The transverse-field Ising model on a triangulated polyhedron with 11 vertices, at Γ = 4

With Pauli matrices on 11 sites, H = C − Γ Σ Xᵢ and C = Σ J ZᵢZⱼ over 27 bonds:
J = 1 on the path 1–2–…–11, 1–4, 1–6, 1–7, 2–4, 2–6, 3–5, 3–6, 4–7, 4–11, 5–8, 5–10, 5–11, 6–8, 7–9, 7–11, 8–10, 9–11
Bound the lowest energy E₀.

Bounds are rounded outwards (lower ones down, upper ones up), and the values g(b) are rounded down before they are summed. Errors come from the printed bounds.

C is least, −9, in 88 configurations, such as {2,4,5,6,7,9,10} down, which frustrates 2–4, 2–6, 4–5, 4–7, 5–6, 5–10, 6–7, 7–9, 9–10. So −9 − 11×4 = −53 ≤ E₀ ≤ −44, the energy with every X = 1. Give each site half of its bonds' energy, of size at most ½Σ|J|. Xᵢ anticommutes with that, so E₀ ≥ −5×√(4² + 2²) − 2×√(4² + 2.5²) − 4×√(4² + 3²) ≥ −51.795. That ignores frustration. Sharing out only 0.55C, and bounding the rest by C's minimum, E₀ ≥ −0.45×9 − 5×√(4² + 1.1²) − 2×√(4² + 1.375²) − 4×√(4² + 1.65²) ≥ −50.560.

No off-diagonal element is positive, so E₀ ≥ min Hψ/ψ over configurations, for any ψ > 0 (Barta). Take ψ = r^(C/2) with r = 0.901. If flipping site i raises C by 2bᵢ, then Hψ/ψ = Σ g(bᵢ) with g(b) = −b/2 − 4×0.901ᵇ, which is at least −5.14 at b = 6, −4.876 at 5, −4.637 at 4, −4.426 at 3, −4.248 at 2, −4.104 at 1, −4 at 0, −3.94 at −1, −3.928 at −2, −3.969 at −3, −4.07 at −4, −4.237 at −5, −4.477 at −6. The worst configuration at each value of C:
C | configurations | down spins of the worst | Hψ/ψ
−9 | 88 | {2,4,5,6,7,9,10} | 2g(5) + 2g(4) + 7g(0) ≥ −47.026
−7 | 112 | {1,2,3,5,7,8} | g(6) + g(4) + 2g(2) + g(1) + 5g(0) + g(−1) ≥ −46.317
−5 | 266 | {2,5,7} | 2g(6) + g(4) + 4g(0) + 2g(−1) + 2g(−2) ≥ −46.653
−3 | 332 | {4,6,8} | g(6) + g(4) + g(3) + 5g(0) + 2g(−2) + g(−3) ≥ −46.028
−1 | 278 | {1,2,4,5,6,7,9,10} | 2g(5) + g(4) + 3g(0) + 4g(−2) + g(−4) ≥ −46.171
1 | 356 | {1,3,8} | g(5) + 2g(4) + 2g(0) + 5g(−2) + g(−5) ≥ −46.027
3 | 210 | {4,6} | 2g(6) + 3g(0) + 2g(−2) + 2g(−3) + 2g(−4) ≥ −46.214
5 | 168 | {4,8} | g(6) + g(5) + 7g(−2) + g(−3) + g(−4) ≥ −45.551
7 | 100 | {2,5} | g(6) + g(4) + g(0) + 4g(−2) + 2g(−3) + g(−4) + g(−6) ≥ −45.974
9 | 40 | {1,8} | g(5) + g(4) + 5g(−2) + 3g(−4) + g(−5) ≥ −45.6
11 | 56 | {1,3} | 2g(4) + g(0) + 2g(−2) + 4g(−4) + 2g(−5) ≥ −45.884
13 | 12 | {8,9} | g(3) + g(2) + g(0) + g(−2) + g(−3) + 5g(−4) + g(−6) ≥ −45.398
15 | 14 | {4} | g(6) + 3g(−2) + g(−3) + 4g(−4) + g(−5) + g(−6) ≥ −45.887
17 | 4 | {8} | g(5) + 2g(−2) + 6g(−4) + g(−5) + g(−6) ≥ −45.866
19 | 10 | {9} | g(4) + g(−2) + 2g(−3) + 4g(−4) + 3g(−6) ≥ −46.214
27 | 2 | {} | 5g(−4) + 2g(−5) + 4g(−6) ≥ −46.732
So Barta's bound is E₀ ≥ −47.026.

The eigenvector certifies −45.40953 ≤ E₀ ≤ −45.40952. It has mean X ≈ 0.97, and weight ≈ 0.11 on the 88 minima of C. Optimized Barta and Rayleigh bounds, with sizes counted after symmetry, and errors from that upper end relative to the 1.40952 that it gains below −44:
  log ψ ∝ C (1 parameter): −46.991 (112%) and −45.392 (1.2%)
  a weight per bond (10 parameters): −46.804 (98.9%) and −45.393 (1.2%)
  + ZᵢZⱼ at distance 2 (22 parameters, 0.2 s): −45.567 (11%) and −45.40928 (0.017%)
  + all ZᵢZⱼ (24 parameters, 0.2 s): −45.529 (8.5%) and −45.40941 (<0.01%)
  + any function of each bᵢ (41 parameters, 0.4 s): −45.434 (1.7%) and −45.40951 (<0.01%)
Minimizing ⟨H⟩ subject only to ⟨O†O⟩ ≥ 0 needs no enumeration. It gives −45.443 (2.4%; 78 moments) with O spanned by 1 and single Paulis, −45.443 (2.4%; 217 moments, 0.1 s) with bond ZZ too and −45.41012 (0.043%; 1670 moments, 4 s) with all bond strings.

The two simple lower bounds at other fields, each retuned, with wC shared out among the sites and the rest bounded by C's minimum:
Γ | w | anticommutation ≥ | r | Barta ≥ | E₀ ≤
0.25 | 0.05 | −11.63 | 0.6 | −10.86 | −10.16
1 | 0.15 | −19.40 | 0.759 | −17.17 | −15.22
3 | 0.4 | −40.18 | 0.8761 | −36.64 | −34.80
10 | 1 | −113.37 | 0.9544 | −111.45 | −110.61